Seven particles with a Coulomb-plus-linear potential in two dimensions: the lowest level of each permutation symmetry

Seven particles of equal mass move in the two-dimensional continuum at zero total momentum, with H = Σpᵢ²/2m + Σv(rᵢⱼ) over 21 pairs and v(r) = r − 0.5/r. Units are ħ = m = 1. Functions of their positions are sorted by Young diagrams, from the symmetric [7] to the antisymmetric [1,1,1,1,1,1,1]. Bound the bottom E of the spectrum for each diagram. Which orderings follow?

Bounds and ranges are rounded outwards (lower ends down, upper ends up). Gaps come from the printed numbers.

Pairs. At zero total momentum H is the sum over pairs of ap² + v with a = 2/7 (Hall–Post), so an even pair is above that operator's lowest even level, and an odd pair above its lowest odd one. These are at least −0.381 and 1.378. On average, even pairs outnumber odd ones by the diagram's content, Σ(column − row).
Stars. H is also half the sum, over each choice of a central particle, of the others moving independently around it in ap² + v with a = 1/6 (Lévy-Leblond). They must fill its levels as if each column of the diagram were one kind of fermion. Let Fₙ be the sum of the lowest n states; labels such as 1p count the levels within a partial wave. A column of length n then contributes [(7 − n)Fₙ + nFₙ₋₁]/2. The lowest states are at or above −1.188 (1s), 0.943 (1p ×2), 1.202 (2s) and 1.679 (1d ×2).
diagram | content | even, odd pairs | pairs: E ≥
[7] | 21 | 21, 0 | −8.01
[6,1] | 14 | 17.5, 3.5 | −1.85
[5,2] | 9 | 15, 6 | 2.55
[5,1,1] | 7 | 14, 7 | 4.31
[4,3] | 6 | 13.5, 7.5 | 5.19
[4,2,1] | 3 | 12, 9 | 7.83
[4,1,1,1] | 0 | 10.5, 10.5 | 10.46
[3,3,1] | 1 | 11, 10 | 9.58
[3,2,2] | −1 | 10, 11 | 11.34
[3,2,1,1] | −3 | 9, 12 | 13.10
[3,1,1,1,1] | −7 | 7, 14 | 16.62
[2,2,2,1] | −6 | 7.5, 13.5 | 15.74
[2,2,1,1,1] | −9 | 6, 15 | 18.38
[2,1,1,1,1,1] | −14 | 3.5, 17.5 | 22.78
[1,1,1,1,1,1,1] | −21 | 0, 21 | 28.93
Stars beat pairs for none of these; for [1,1,1,1,1,1,1] they give 3.5 F₆ ≥ 18.40.

Upper bounds come from one determinant for each column, a product that has exactly that symmetry because the columns fill nested sets of oscillator orbitals, the lowest being exp(−r²/2s), filled in the order x, y, xx, xy, …. With Q quanta, their internal kinetic energy is (Q + 6)/2s, and their potential energy is a sum of Talmi integrals Iₖ, the means of v in the densities r²ᵏ exp(−r²/2s). As v is concave in r², any tangent α + λr² lies above it, and that solvable problem bounds E from the same side (envelope theory). The gap to the best lower bound is relative to the trial state's kinetic energy.
diagram | Q | ⟨V⟩ | s | E ≤ | envelope: E ≤ | gap
[7] | 0 | 21I₀ | 0.131 | −3.93 | 11.68 | 18%
[6,1] | 1 | (35/2)I₀ + (7/2)I₁ | 0.171 | 3.09 | 16.27 | 24%
[5,2] | 2 | (59/4)I₀ + (11/2)I₁ + (3/4)I₂ | 0.208 | 8.75 | 20.26 | 32%
[5,1,1] | 2 | 14I₀ + 7I₁ | 0.211 | 9.19 | 20.26 | 26%
[4,3] | 3 | (51/4)I₀ + 6I₁ + (9/4)I₂ | 0.242 | 13.47 | 23.85 | 45%
[4,2,1] | 3 | (23/2)I₀ + (17/2)I₁ + I₂ | 0.246 | 14.16 | 23.85 | 35%
[4,1,1,1] | 4 | (81/8)I₀ + 10I₁ − (11/8)I₂ + (9/4)I₃ | 0.275 | 17.94 | 27.15 | 41%
[3,3,1] | 4 | (39/4)I₀ + (17/2)I₁ + (11/4)I₂ | 0.277 | 18.40 | 27.15 | 49%
[3,2,2] | 4 | 9I₀ + 10I₁ + 2I₂ | 0.279 | 18.80 | 27.15 | 42%
[3,2,1,1] | 5 | (131/16)I₀ + (181/16)I₁ − (27/16)I₂ + (51/16)I₃ | 0.304 | 21.97 | 30.22 | 49%
[3,1,1,1,1] | 6 | (25/4)I₀ + (107/8)I₁ − (7/2)I₂ + (39/8)I₃ | 0.331 | 25.74 | 33.12 | 50%
[2,2,2,1] | 6 | 6I₀ + (99/8)I₁ − (3/4)I₂ + (27/8)I₃ | 0.332 | 26.04 | 33.12 | 57%
[2,2,1,1,1] | 7 | (79/16)I₀ + (221/16)I₁ − (63/16)I₂ + (99/16)I₃ | 0.354 | 29.13 | 35.87 | 59%
[2,1,1,1,1,1] | 8 | 3I₀ + 17I₁ − 8I₂ + 9I₃ | 0.377 | 32.57 | 38.50 | 53%
[1,1,1,1,1,1,1] | 11 | (173/8)I₁ − (39/2)I₂ + (207/8)I₃ − (53/4)I₄ + (25/4)I₅ | 0.432 | 40.93 | 45.83 | 61%

What follows. The bounds order 65 of the 105 pairs of diagrams, through chains of these steps: [7] is below [6,1] and [5,2]; [6,1] is below [5,1,1], [4,3] and [4,2,1]; [5,2] and [5,1,1] are below [4,1,1,1], [3,3,1], [3,2,2], [3,2,1,1], [3,1,1,1,1] and [2,2,2,1]; [4,3] and [4,2,1] are below [3,1,1,1,1], [2,2,2,1], [2,2,1,1,1] and [2,1,1,1,1,1]; [4,1,1,1] is below [2,2,1,1,1], [2,1,1,1,1,1] and [1,1,1,1,1,1,1]; [3,3,1], [3,2,2] and [3,2,1,1] are below [2,1,1,1,1,1] and [1,1,1,1,1,1,1]; and more. The step from [7] to [6,1] costs between 2.0 and 11.1.